Which orbitals need the T2′ condition

Example 1: the singlet AlH₂N (SMILES [NH2][Al]) with its N–Al bond stretched to 2.10 Å, in 6-31G

The singlet AlH₂N (SMILES [NH2][Al]), with its N–Al bond stretched from 1.79 to 2.10 Å. Its nuclei are fixed at these points, in Å:
N 0 0 1.185
Al 0 0 −0.915
H3 0 −0.812 1.799
H4 0 0.812 1.799
We keep 10 electrons in 20 localized RHF/6-31G orbitals, and freeze 12 core electrons. Filled in Hartree–Fock: 1 = px(N), 2 = σ(N–Al), 3 = σ(N–H3), 4 = σ(N–H4), 5 = s(Al). Empty: 6 = σ*(N–Al), 7 = σ*(N–H3), 8 = σ*(N–H4), 9 = py(Al), 10 = px(Al). Outer (empty, and beyond the valence shells): 11–14 = s, px, py, pz on N; 15–18 = s, px, py, pz on Al; 19 = s on H3; 20 = s on H4.

H is the Hamiltonian in these orbitals, defined by its integrals rounded to doubles, and E₀ is its lowest singlet energy, in this finite basis and not the continuum. Energies are in millihartree, measured from the Hartree–Fock energy, rounded to −297.48068 hartree. Hartree–Fock means the solution that our iterations reach, which need not be the lowest. Bounds are proved, rounding errors included, and other numbers are only computed. The bounds are rounded outwards, and the windows between them come from the printed numbers, as do percentages. A solve can stop short of its optimum, usually by under 0.1 millihartree, so two solves of the same program can differ slightly.

A lower bound L comes from a semidefinite program that writes H − L as a sum of squares, plus terms that vanish at this electron number and spin. The P, Q and G conditions supply the squares O†O in which O is a sum of terms a_p a_q (P), of terms a†_p a†_q (Q), or of terms a†_p a_q and a constant (G). The T2′ condition supplies (C + u)†(C + u) + (C + v)(C + v)†, whose three-body parts cancel. Here C is a sum of cubic terms a†_p a_q a_r, and u and v are sums of single annihilators. We use the doublet part of T2′, in which C has spin ½ and is a sum of terms E_pq a_r, where E_pq = a†_p↑ a_q↑ + a†_p↓ a_q↓. The dual program minimizes the energy over one- and two-electron density matrices that give the vanishing terms a zero mean and no allowed square a negative one. No real state need have these relaxed density matrices. A square's mean is a quadratic form in its coefficients, so each condition says that this form's matrix has no negative eigenvalue. To write it, we normal-order the terms with respect to Hartree–Fock, and count distinct products of spin-orbital operators as orthonormal.

An upper bound comes from a trial state, for which we try two or more choices of orbitals and starting point, suggested by a rough solve with T2′, and keep the most promising. Apart from the bound, we compute the state's second-order perturbation correction, from a random sample of its terms if there are too many to sum.

A selected-CI trial state of about 1 million determinants in natural orbitals gives E₀ ≤ −170.2, and second-order perturbation theory would lower its energy by 0.04. P, Q and G give E₀ ≥ −211.4, so the window between the bounds is 41.2 wide.

The whole T2′ matrix has rows for 20³ = 8000 index triples pqr. It gives E₀ ≥ −171.8, a window of 1.6. To see which orbitals it needs, we now allow only the triples with at least one index in a set A, and let u and v range over all orbitals. Each round tries adding each group of orbitals to A, and keeps the change that gains most per new triple. We stop once we have 94% of the whole matrix's gain or 70% of its triples, or when only one group is left. A group's change in occupation is the sum of |occupation − Hartree–Fock occupation| over its orbitals.
group | orbitals | change in occupation in the trial state | in the relaxed density matrices of P, Q and G
px(N) | 1 | 0.060 | 0.125
σ(N–Al) | 2, 6 | 0.074 | 0.107
N–H bonds | 3, 4, 7, 8 | 0.113 | 0.146
s(Al) | 5 | 0.098 | 0.128
empty(Al) | 9, 10 | 0.115 | 0.179
outer s(N) | 11 | 0.004 | 0.006
outer p(N) | 12–14 | 0.027 | 0.034
outer s(Al) | 15 | 0.006 | 0.009
outer p(Al) | 16–18 | 0.009 | 0.013
outer(H) | 19, 20 | 0.005 | 0.008

Before trying a change, we find the lowest and the fifth-lowest eigenvalue of the enlarged T2′ matrix at the present relaxed density matrices, in thousandths. A negative eigenvalue is a violation, and any above −0.05 is shown as 0. We also find the excess pair energy: how much lower the relaxed density matrices put the mean of H's double excitations ij → ab, from occupied to empty orbitals, than the trial state does. It counts the excitations whose four indices would contain an allowed triple for the first time. We leave it out where it is negligible for every change, and altogether if the relaxed one-electron density matrix, with either none or all of the triples, is far from the trial state's.

Round 1, with A empty.
change | new triples | lowest eigenvalue | fifth | excess pair energy
px(N) | 1141 | −18.7 | −5.2 | 12.2
σ(N–Al) | 2168 | −19.7 | −11.9 | 17.1
N–H bonds | 3904 | −17.3 | −14.3 | 24.6
s(Al) | 1141 | −47.6 | −11.0 | 7.0
empty(Al) | 2168 | −28.6 | −10.9 | 11.2
outer s(N) | 1141 | −1.2 | −0.7 | 2.2
outer p(N) | 3087 | −3.2 | −2.4 | 9.8
outer s(Al) | 1141 | −1.6 | −0.5 | 1.2
outer p(Al) | 3087 | −0.9 | −0.6 | 1.8
outer(H) | 2168 | −1.9 | −1.3 | 2.7
Gains (here and below, from the unrounded bounds), largest first: N–H bonds 20.6, σ(N–Al) 11.0, s(Al) 5.6, empty(Al) 5.3, outer p(N) 4.1, px(N) 3.5, outer(H) 1.6, outer p(Al) 0.48, outer s(N) 0.44, outer s(Al) 0.22.
We add N–H bonds, which allows 20³ − 16³ = 3904 triples and gives E₀ ≥ −190.8, a window of 20.6.

Round 2, with A = {3, 4, 7, 8}.
change | new triples | lowest eigenvalue | fifth | excess pair energy
px(N) | 721 | −12.0 | −3.3 | 4.7
σ(N–Al) | 1352 | −11.3 | −6.5 | 7.4
s(Al) | 721 | −30.5 | −6.3 | 5.4
empty(Al) | 1352 | −17.8 | −7.3 | 5.8
outer s(N) | 721 | −1.0 | −0.7 | 1.2
outer p(N) | 1899 | −2.3 | −1.5 | 2.2
outer s(Al) | 721 | −1.2 | −0.7 | 0.8
outer p(Al) | 1899 | −1.2 | −0.7 | 1.0
outer(H) | 1352 | −1.0 | −0.6 | 0.3
Gains, largest first: σ(N–Al) 9.2, empty(Al) 7.0, s(Al) 6.7, px(N) 6.2, outer p(N) 5.0, outer p(Al) 1.6, outer s(N) 1.4, outer(H) 1.3, outer s(Al) 0.68.
We add s(Al), which allows 20³ − 15³ = 4625 triples and gives E₀ ≥ −184.0, a window of 13.8.

Round 3, with A = {3–5, 7, 8}.
change | new triples | lowest eigenvalue | fifth | excess pair energy
px(N) | 631 | −4.5 | −2.1 | 3.7
σ(N–Al) | 1178 | −6.8 | −2.6 | 4.2
empty(Al) | 1178 | −4.6 | −1.8 | 2.1
outer s(N) | 631 | −0.9 | −0.6 | 1.1
outer p(N) | 1647 | −2.2 | −1.6 | 2.1
outer s(Al) | 631 | −0.7 | −0.4 | 0.1
outer p(Al) | 1647 | −1.2 | −0.6 | 0.3
outer(H) | 1178 | −0.5 | −0.4 | 0.2
Gains, largest first: σ(N–Al) 7.1, px(N) 6.0, outer p(N) 4.6, empty(Al) 4.0, outer s(N) 1.5, outer p(Al) 1.5, outer(H) 0.98, outer s(Al) 0.64.
We add px(N), which allows 20³ − 14³ = 5256 triples and gives E₀ ≥ −178.1, a window of 7.9.

Round 4, with A = {1, 3–5, 7, 8}.
change | new triples | lowest eigenvalue | fifth | excess pair energy
σ(N–Al) | 1016 | −5.8 | −2.0 | 2.7
empty(Al) | 1016 | −2.2 | −1.4 | 0.1
outer s(N) | 547 | −0.6 | −0.3 | 0.4
outer p(N) | 1413 | −1.9 | −0.9 | 1.2
outer s(Al) | 547 | −0.5 | −0.2 | 0.0
outer p(Al) | 1413 | −0.8 | −0.4 | 0.1
outer(H) | 1016 | −0.3 | −0.2 | 0.0
Gains, largest first: σ(N–Al) 5.7, outer p(N) 2.7, empty(Al) 2.1, outer p(Al) 0.94, outer s(N) 0.92, outer(H) 0.47, outer s(Al) 0.38.
We add σ(N–Al), which allows 20³ − 12³ = 6272 triples and gives E₀ ≥ −172.3, a window of 2.1.

So 78% of the triples gain 39.1 of the possible 39.6, or 99%.

Example 2: fluoramine with its N–F bond stretched to 1.65 Å, in 6-31G

The definitions and methods carry over from above, with every symbol now referring to this example.

Fluoramine (FH₂N, SMILES NF), with its N–F bond stretched from 1.40 to 1.65 Å. Its nuclei are fixed at these points, in Å:
N −0.786 0.146 0
F 0.854 −0.032 0
H3 −1.092 −0.366 −0.83
H4 −1.092 −0.366 0.83
We keep 14 electrons in 20 localized RHF/6-31G orbitals, and freeze 4 core electrons. Filled in Hartree–Fock: 1 = sp(N), 2 = σ(N–F), 3 = σ(N–H3), 4 = σ(N–H4), 5 = s(F), 6 = pz(F), 7 = p(F). Empty: 8 = σ*(N–F), 9 = σ*(N–H3), 10 = σ*(N–H4). Outer (empty, and beyond the valence shells): 11–14 = s, px, py, pz on N; 15–18 = s, px, py, pz on F; 19 = s on H3; 20 = s on H4.

Energies are in millihartree, measured from the Hartree–Fock energy, rounded to −154.88665 hartree.

A selected-CI trial state of about 1 million determinants in localized orbitals gives E₀ ≤ −270.5, and second-order perturbation theory would lower its energy by 0.31. P, Q and G give E₀ ≥ −322.4, so the window between the bounds is 51.9 wide.

The whole T2′ matrix has rows for 20³ = 8000 index triples pqr. It gives E₀ ≥ −272.3, a window of 1.8. To see which orbitals it needs, we now allow only the triples with all three indices in a set A, and let u and v range over all orbitals. Each round tries adding each group of orbitals to A, and also loosening the rule so that a triple needs one index fewer in A, and keeps the change that gains most per new triple. Where two tries are the same up to symmetry, we may solve just one.
group | orbitals | change in occupation in the trial state | in the relaxed density matrices of P, Q and G
sp(N) | 1 | 0.030 | 0.063
σ(N–F) | 2, 8 | 0.219 | 0.273
σ(N–H3) | 3, 9 | 0.054 | 0.073
σ(N–H4) | 4, 10 | 0.054 | 0.073
s(F) | 5 | 0.014 | 0.018
pz(F) | 6 | 0.017 | 0.027
p(F) | 7 | 0.017 | 0.030
outer s(N) | 11 | 0.005 | 0.007
outer p(N) | 12–14 | 0.022 | 0.030
outer s(F) | 15 | 0.008 | 0.012
outer p(F) | 16–18 | 0.037 | 0.044
outer(H3) | 19 | 0.002 | 0.004
outer(H4) | 20 | 0.002 | 0.004

We start with σ(N–F) and σ(N–H3), where the trial state changes the occupations most. That allows 4³ = 64 triples and gives E₀ ≥ −322.3, a window of 51.8.

Round 1, with A = {2, 3, 8, 9}.
change | new triples | lowest eigenvalue | fifth | excess pair energy
sp(N) | 61 | −2.2 | −0.8 | 5.9
σ(N–H4) | 152 | −5.9 | −4.2 | 9.8
s(F) | 61 | −0.6 | −0.1 | 1.1
pz(F) | 61 | −0.8 | 0 | 1.2
p(F) | 61 | −0.4 | 0 | 1.0
outer s(N) | 61 | −0.3 | 0 | 0.3
outer p(N) | 279 | −1.8 | −0.7 | 4.0
outer s(F) | 61 | −0.5 | 0 | −0.1
outer p(F) | 279 | −0.8 | −0.2 | 4.0
outer(H3) | 61 | −0.5 | 0 | 1.0
outer(H4) | 61 | −0.3 | 0 | 0.3
looser rule | 768 | −7.6 | −5.6 | 12.4
Gains (here and below, from the unrounded bounds), largest first: looser rule 3.8, σ(N–H4) 1.3, outer p(N) 0.33, sp(N) 0.27, outer(H3) 0.07, outer p(F) 0.06, pz(F) 0.04, s(F) 0.03, p(F) 0.03, outer s(F) 0.03, outer s(N) 0.02, outer(H4) 0.02.
We add σ(N–H4), which allows 6³ = 216 triples and gives E₀ ≥ −321.0, a window of 50.5.

Round 2, with A = {2–4, 8–10}.
change | new triples | lowest eigenvalue | fifth | excess pair energy
sp(N) | 127 | −6.7 | −5.1 | 5.0
s(F) | 127 | −1.0 | −0.3 | 1.2
pz(F) | 127 | −2.0 | −0.8 | 1.2
p(F) | 127 | −0.8 | −0.4 | 1.0
outer s(N) | 127 | −0.8 | −0.4 | 0.9
outer p(N) | 513 | −3.8 | −2.2 | 4.9
outer s(F) | 127 | −0.7 | −0.3 | 0.2
outer p(F) | 513 | −1.7 | −1.1 | 4.3
outer(H3) | 127 | −1.3 | −0.5 | 1.1
outer(H4) | 127 | −1.3 | −0.5 | 1.1
looser rule | 1512 | −12.8 | −7.3 | 12.2
Gains, largest first: looser rule 12.7, sp(N) 3.9, outer p(N) 2.9, outer p(F) 0.56, outer(H3) 0.49, outer(H4) 0.49, outer s(N) 0.36, pz(F) 0.18, s(F) 0.16, outer s(F) 0.16, p(F) 0.15.
We add sp(N), which allows 7³ = 343 triples and gives E₀ ≥ −317.1, a window of 46.6.

Round 3, with A = {1–4, 8–10}.
change | new triples | lowest eigenvalue | fifth | excess pair energy
s(F) | 169 | −2.6 | −1.0 | 1.1
pz(F) | 169 | −2.1 | −0.9 | 1.4
p(F) | 169 | −1.7 | −0.7 | 1.1
outer s(N) | 169 | −1.4 | −0.9 | 3.4
outer p(N) | 657 | −4.9 | −3.4 | 6.9
outer s(F) | 169 | −1.3 | −0.6 | 0.1
outer p(F) | 657 | −3.2 | −2.0 | 3.3
outer(H3) | 169 | −1.5 | −0.6 | 1.1
outer(H4) | 169 | −1.5 | −0.6 | 1.1
looser rule | 1911 | −11.4 | −7.3 | 11.6
Gains, largest first: looser rule 18.6, outer p(N) 6.0, outer p(F) 1.5, outer s(N) 1.3, outer(H3) 1.1, outer(H4) 1.1, s(F) 0.71, outer s(F) 0.54, pz(F) 0.50, p(F) 0.37.
We loosen the rule to at least two indices in A, which allows 7³ + 3·7²·13 = 2254 triples and gives E₀ ≥ −298.5, a window of 28.0.

Round 4, with A = {1–4, 8–10}.
change | new triples | lowest eigenvalue | fifth | excess pair energy
s(F) | 562 | −2.0 | −1.6 | 3.5
pz(F) | 562 | −2.2 | −1.4 | 3.0
p(F) | 562 | −2.8 | −1.3 | 3.0
outer s(N) | 562 | −1.6 | −0.7 | 0.4
outer p(N) | 1746 | −3.0 | −1.8 | 1.2
outer s(F) | 562 | −1.9 | −1.0 | 2.2
outer p(F) | 1746 | −4.9 | −3.2 | 7.3
outer(H3) | 562 | −0.9 | −0.4 | 0.1
outer(H4) | 562 | −0.9 | −0.4 | 0.1
looser rule | 3549 | −7.7 | −5.2 | 5.4
Gains, largest first: looser rule 14.9, outer p(F) 7.4, outer p(N) 4.7, s(F) 2.5, pz(F) 2.1, p(F) 2.0, outer s(N) 2.0, outer s(F) 1.8, outer(H3) 0.94, outer(H4) 0.94.
We add s(F), which allows 8³ + 3·8²·12 = 2816 triples and gives E₀ ≥ −296.0, a window of 25.5.

Round 5, with A = {1–5, 8–10}.
change | new triples | lowest eigenvalue | fifth | excess pair energy
pz(F) | 586 | −2.4 | −1.5 | 5.6
p(F) | 586 | −2.9 | −1.5 | 5.7
outer s(N) | 586 | −1.5 | −0.6 | 0.4
outer p(N) | 1782 | −2.7 | −1.3 | 0.8
outer s(F) | 586 | −2.5 | −2.1 | 6.5
outer p(F) | 1782 | −5.4 | −3.2 | 8.9
outer(H3) | 586 | −0.9 | −0.3 | 0.1
outer(H4) | 586 | −0.9 | −0.3 | 0.1
looser rule | 3456 | −7.2 | −4.1 | 8.1
Gains, largest first: looser rule 16.6, outer p(F) 10.8, outer p(N) 4.6, outer s(F) 4.2, p(F) 3.8, pz(F) 3.7, outer s(N) 2.0, outer(H3) 0.98, outer(H4) 0.98.
We add outer s(F), which allows 9³ + 3·9²·11 = 3402 triples and gives E₀ ≥ −291.8, a window of 21.3.

Round 6, with A = {1–5, 8–10, 15}.
change | new triples | lowest eigenvalue | fifth | excess pair energy
pz(F) | 598 | −1.4 | −0.9 | 2.4
p(F) | 598 | −1.6 | −0.9 | 2.5
outer s(N) | 598 | −1.5 | −0.6 | 0.4
outer p(N) | 1782 | −2.6 | −1.2 | 0.8
outer p(F) | 1782 | −4.0 | −2.0 | 4.1
outer(H3) | 598 | −0.9 | −0.3 | 0.1
outer(H4) | 598 | −0.9 | −0.3 | 0.1
looser rule | 3267 | −5.5 | −2.7 | 2.9
Gains, largest first: looser rule 15.5, outer p(F) 9.6, outer p(N) 4.9, pz(F) 3.0, p(F) 3.0, outer s(N) 2.0, outer(H3) 1.0, outer(H4) 1.0.
We add outer p(F), which allows 12³ + 3·12²·8 = 5184 triples and gives E₀ ≥ −282.2, a window of 11.7.

Round 7, with A = {1–5, 8–10, 15–18}.
change | new triples | lowest eigenvalue | fifth | excess pair energy
pz(F) | 562 | −1.0 | −0.6 | 0.5
p(F) | 562 | −1.0 | −0.5 | 0.4
outer s(N) | 562 | −1.3 | −0.6 | 0.2
outer p(N) | 1566 | −2.2 | −1.0 | 0.5
outer(H3) | 562 | −0.8 | −0.3 | 0.1
outer(H4) | 562 | −0.8 | −0.3 | 0.1
looser rule | 2304 | −2.8 | −1.6 | 0.7
Gains, largest first: looser rule 9.3, outer p(N) 4.3, pz(F) 2.7, p(F) 2.7, outer s(N) 1.8, outer(H3) 0.97, outer(H4) 0.97.
We add pz(F), which allows 13³ + 3·13²·7 = 5746 triples and gives E₀ ≥ −279.5, a window of 9.0.

So 72% of the triples gain 42.9 of the possible 50.1, or 86%.

Example 3: the molecule C₂H₄N₂ (SMILES N=C1CN1) with its N4–H8 bond stretched to 2.00 Å, in STO-3G

The definitions and methods carry over from above, with every symbol now referring to this example.

The molecule C₂H₄N₂ (SMILES N=C1CN1, with its heavy atoms numbered from the left), with its N4–H8 bond stretched from 1.01 to 2.00 Å. Its nuclei are fixed at these points, in Å:
N1 −0.005 −0.24 −1.562
C2 −0.031 −0.069 −0.334
C3 −0.002 −0.659 0.988
N4 −0.15 0.787 0.729
H5 −0.032 0.609 −2.123
H6 −0.883 −1.127 1.409
H7 0.939 −1.044 1.364
H8 1.26 2.105 1.254
We keep 22 electrons in 20 localized RHF/STO-3G orbitals, and freeze 8 core electrons. Filled in Hartree–Fock: 1 = sp(N1), 2 = σ(N1–C2), 3 = π(N1–C2), 4 = σ(N1–H5), 5 = σ(C2–C3), 6 = σ(C2–N4), 7 = σ(C3–N4), 8 = σ(C3–H6), 9 = σ(C3–H7), 10 = sp(N4), 11 = σ(N4–H8). Empty: 12 = σ*(N1–C2), 13 = π*(N1–C2), 14 = σ*(N1–H5), 15 = σ*(C2–C3), 16 = σ*(C2–N4), 17 = σ*(C3–N4), 18 = σ*(C3–H6), 19 = σ*(C3–H7), 20 = σ*(N4–H8).

Energies are in millihartree, measured from the Hartree–Fock energy, rounded to −184.24926 hartree.

A selected-CI trial state of about 1 million determinants in localized orbitals gives E₀ ≤ −381.8, and second-order perturbation theory would lower its energy by 2.1. P, Q and G give E₀ ≥ −505.5, so the window between the bounds is 123.7 wide.

The whole T2′ matrix has rows for 20³ = 8000 index triples pqr. It gives E₀ ≥ −389.5, a window of 7.7. To see which orbitals it needs, we now allow only the triples with at least two indices in a set A, and let u and v range over all orbitals. Each round tries adding each group of orbitals to A, and also loosening the rule so that a triple needs one index fewer in A, and keeps the change that gains most per new triple.
group | orbitals | change in occupation in the trial state | in the relaxed density matrices of P, Q and G
sp(N1) | 1 | 0.015 | 0.073
σ(N1–C2) | 2, 12 | 0.039 | 0.060
π(N1–C2) | 3, 13 | 0.252 | 0.323
σ(N1–H5) | 4, 14 | 0.047 | 0.072
σ(C2–C3) | 5, 15 | 0.067 | 0.114
σ(C2–N4) | 6, 16 | 0.066 | 0.108
σ(C3–N4) | 7, 17 | 0.084 | 0.126
σ(C3–H6) | 8, 18 | 0.046 | 0.074
σ(C3–H7) | 9, 19 | 0.048 | 0.077
sp(N4) | 10 | 0.039 | 0.087
σ(N4–H8) | 11, 20 | 0.922 | 0.981

Round 1, with A empty.
change | new triples | lowest eigenvalue | fifth | excess pair energy
sp(N1) | 58 | 0 | 0 | 4.0
σ(N1–C2) | 224 | −3.4 | −1.9 | 13.0
π(N1–C2) | 224 | −4.7 | −1.3 | 21.1
σ(N1–H5) | 224 | −6.4 | −3.2 | 7.3
σ(C2–C3) | 224 | −4.3 | −2.4 | 16.8
σ(C2–N4) | 224 | −4.1 | −1.4 | 17.0
σ(C3–N4) | 224 | −7.5 | −3.2 | 17.3
σ(C3–H6) | 224 | −4.8 | −2.9 | 8.3
σ(C3–H7) | 224 | −4.8 | −2.9 | 8.4
sp(N4) | 58 | 0 | 0 | 4.7
σ(N4–H8) | 224 | −4.8 | 0 | 0.6
Gains (here and below, from the unrounded bounds), largest first: σ(N1–H5) 1.4, σ(C3–H6) 1.1, σ(C3–H7) 0.97, σ(C3–N4) 0.71, σ(N1–C2) 0.54, σ(C2–C3) 0.44, π(N1–C2) 0.42, σ(C2–N4) 0.22, sp(N1) 0.00, sp(N4) 0.00, σ(N4–H8) 0.00.
We add σ(N1–H5), which allows 2³ + 3·2²·18 = 224 triples and gives E₀ ≥ −504.1, a window of 122.3.

Round 2, with A = {4, 14}.
change | new triples | lowest eigenvalue | fifth | excess pair energy
sp(N1) | 262 | −5.6 | −4.1 | 6.4
σ(N1–C2) | 608 | −6.2 | −5.2 | 15.9
π(N1–C2) | 608 | −10.3 | −6.7 | 20.8
σ(C2–C3) | 608 | −6.8 | −5.3 | 19.9
σ(C2–N4) | 608 | −5.8 | −4.4 | 19.0
σ(C3–N4) | 608 | −8.1 | −4.3 | 17.7
σ(C3–H6) | 608 | −6.1 | −3.8 | 8.6
σ(C3–H7) | 608 | −6.3 | −3.7 | 8.7
sp(N4) | 262 | −2.7 | −1.3 | 5.0
σ(N4–H8) | 608 | −8.3 | −3.7 | 1.3
looser rule | 1944 | −15.2 | −9.5 | 9.8
Gains, largest first: looser rule 11.4, π(N1–C2) 5.6, σ(N1–C2) 4.9, sp(N1) 3.3, σ(C2–C3) 3.1, σ(C2–N4) 2.4, σ(C3–H6) 1.6, σ(C3–H7) 1.5, σ(C3–N4) 1.4, σ(N4–H8) 1.2, sp(N4) 0.38.
We add sp(N1), which allows 3³ + 3·3²·17 = 486 triples and gives E₀ ≥ −500.8, a window of 119.0.

Round 3, with A = {1, 4, 14}.
change | new triples | lowest eigenvalue | fifth | excess pair energy
σ(N1–C2) | 764 | −6.2 | −5.1 | 13.2
π(N1–C2) | 764 | −11.0 | −8.0 | 19.9
σ(C2–C3) | 764 | −8.4 | −6.6 | 21.1
σ(C2–N4) | 764 | −8.7 | −6.4 | 21.8
σ(C3–N4) | 764 | −8.4 | −5.2 | 17.9
σ(C3–H6) | 764 | −7.2 | −4.4 | 8.8
σ(C3–H7) | 764 | −7.2 | −4.2 | 8.9
sp(N4) | 346 | −3.6 | −1.7 | 5.4
σ(N4–H8) | 764 | −11.3 | −5.7 | 2.4
looser rule | 2601 | −16.1 | −9.5 | 12.6
Gains, largest first: looser rule 13.0, π(N1–C2) 7.3, σ(N1–C2) 6.3, σ(C2–N4) 4.6, σ(C2–C3) 4.5, σ(C3–H6) 2.0, σ(C3–N4) 1.9, σ(N4–H8) 1.9, σ(C3–H7) 1.8, sp(N4) 0.57.
We add π(N1–C2), which allows 5³ + 3·5²·15 = 1250 triples and gives E₀ ≥ −493.5, a window of 111.7.

Round 4, with A = {1, 3, 4, 13, 14}.
change | new triples | lowest eigenvalue | fifth | excess pair energy
σ(N1–C2) | 1004 | −8.1 | −6.9 | 10.3
σ(C2–C3) | 1004 | −15.5 | −10.8 | 18.5
σ(C2–N4) | 1004 | −16.6 | −11.1 | 20.1
σ(C3–N4) | 1004 | −13.7 | −10.1 | 20.1
σ(C3–H6) | 1004 | −10.1 | −7.2 | 10.3
σ(C3–H7) | 1004 | −10.4 | −7.0 | 10.5
sp(N4) | 478 | −8.4 | −5.0 | 8.2
σ(N4–H8) | 1004 | −24.3 | −15.5 | 8.0
looser rule | 3375 | −35.9 | −18.7 | 17.3
Gains, largest first: looser rule 26.4, σ(C2–N4) 11.9, σ(N1–C2) 10.9, σ(C2–C3) 10.5, σ(N4–H8) 10.5, σ(C3–N4) 6.5, σ(C3–H6) 4.6, σ(C3–H7) 4.5, sp(N4) 2.9.
We add σ(C2–N4), which allows 7³ + 3·7²·13 = 2254 triples and gives E₀ ≥ −481.6, a window of 99.8.

Round 5, with A = {1, 3, 4, 6, 13, 14, 16}.
change | new triples | lowest eigenvalue | fifth | excess pair energy
σ(N1–C2) | 1148 | −10.0 | −7.6 | 10.7
σ(C2–C3) | 1148 | −16.3 | −10.8 | 18.5
σ(C3–N4) | 1148 | −13.9 | −10.9 | 19.3
σ(C3–H6) | 1148 | −11.1 | −7.6 | 10.7
σ(C3–H7) | 1148 | −11.2 | −7.7 | 10.6
sp(N4) | 562 | −7.8 | −5.0 | 7.5
σ(N4–H8) | 1148 | −26.6 | −15.1 | 6.2
looser rule | 3549 | −31.3 | −19.2 | 17.6
Gains, largest first: looser rule 36.8, σ(C2–C3) 17.0, σ(N1–C2) 14.5, σ(N4–H8) 13.6, σ(C3–N4) 13.0, σ(C3–H6) 6.8, σ(C3–H7) 6.5, sp(N4) 6.3.
We add σ(C2–C3), which allows 9³ + 3·9²·11 = 3402 triples and gives E₀ ≥ −464.6, a window of 82.8.

Round 6, with A = {1, 3–6, 13–16}.
change | new triples | lowest eigenvalue | fifth | excess pair energy
σ(N1–C2) | 1196 | −8.1 | −6.1 | 6.9
σ(C3–N4) | 1196 | −14.1 | −11.6 | 21.9
σ(C3–H6) | 1196 | −13.1 | −9.9 | 14.1
σ(C3–H7) | 1196 | −12.9 | −10.0 | 14.1
sp(N4) | 598 | −8.0 | −5.0 | 7.0
σ(N4–H8) | 1196 | −25.1 | −14.7 | 5.3
looser rule | 3267 | −24.2 | −16.5 | 17.0
Gains, largest first: looser rule 38.1, σ(C3–N4) 18.1, σ(N4–H8) 15.8, σ(N1–C2) 14.2, σ(C3–H6) 12.6, σ(C3–H7) 12.3, sp(N4) 7.8.
We add σ(C3–N4), which allows 11³ + 3·11²·9 = 4598 triples and gives E₀ ≥ −446.4, a window of 64.6.

Round 7, with A = {1, 3–7, 13–17}.
change | new triples | lowest eigenvalue | fifth | excess pair energy
σ(N1–C2) | 1148 | −7.7 | −5.8 | 5.4
σ(C3–H6) | 1148 | −12.9 | −8.4 | 8.1
σ(C3–H7) | 1148 | −13.0 | −8.3 | 8.0
sp(N4) | 586 | −6.8 | −4.5 | 3.5
σ(N4–H8) | 1148 | −23.1 | −13.4 | 2.2
looser rule | 2673 | −20.3 | −14.2 | 8.5
Gains, largest first: looser rule 38.3, σ(N4–H8) 19.3, σ(C3–H6) 15.4, σ(C3–H7) 15.3, σ(N1–C2) 14.1, sp(N4) 8.7.
We add σ(N4–H8), which allows 13³ + 3·13²·7 = 5746 triples and gives E₀ ≥ −427.1, a window of 45.3.

So 72% of the triples gain 78.4 of the possible 116.0, or 68%.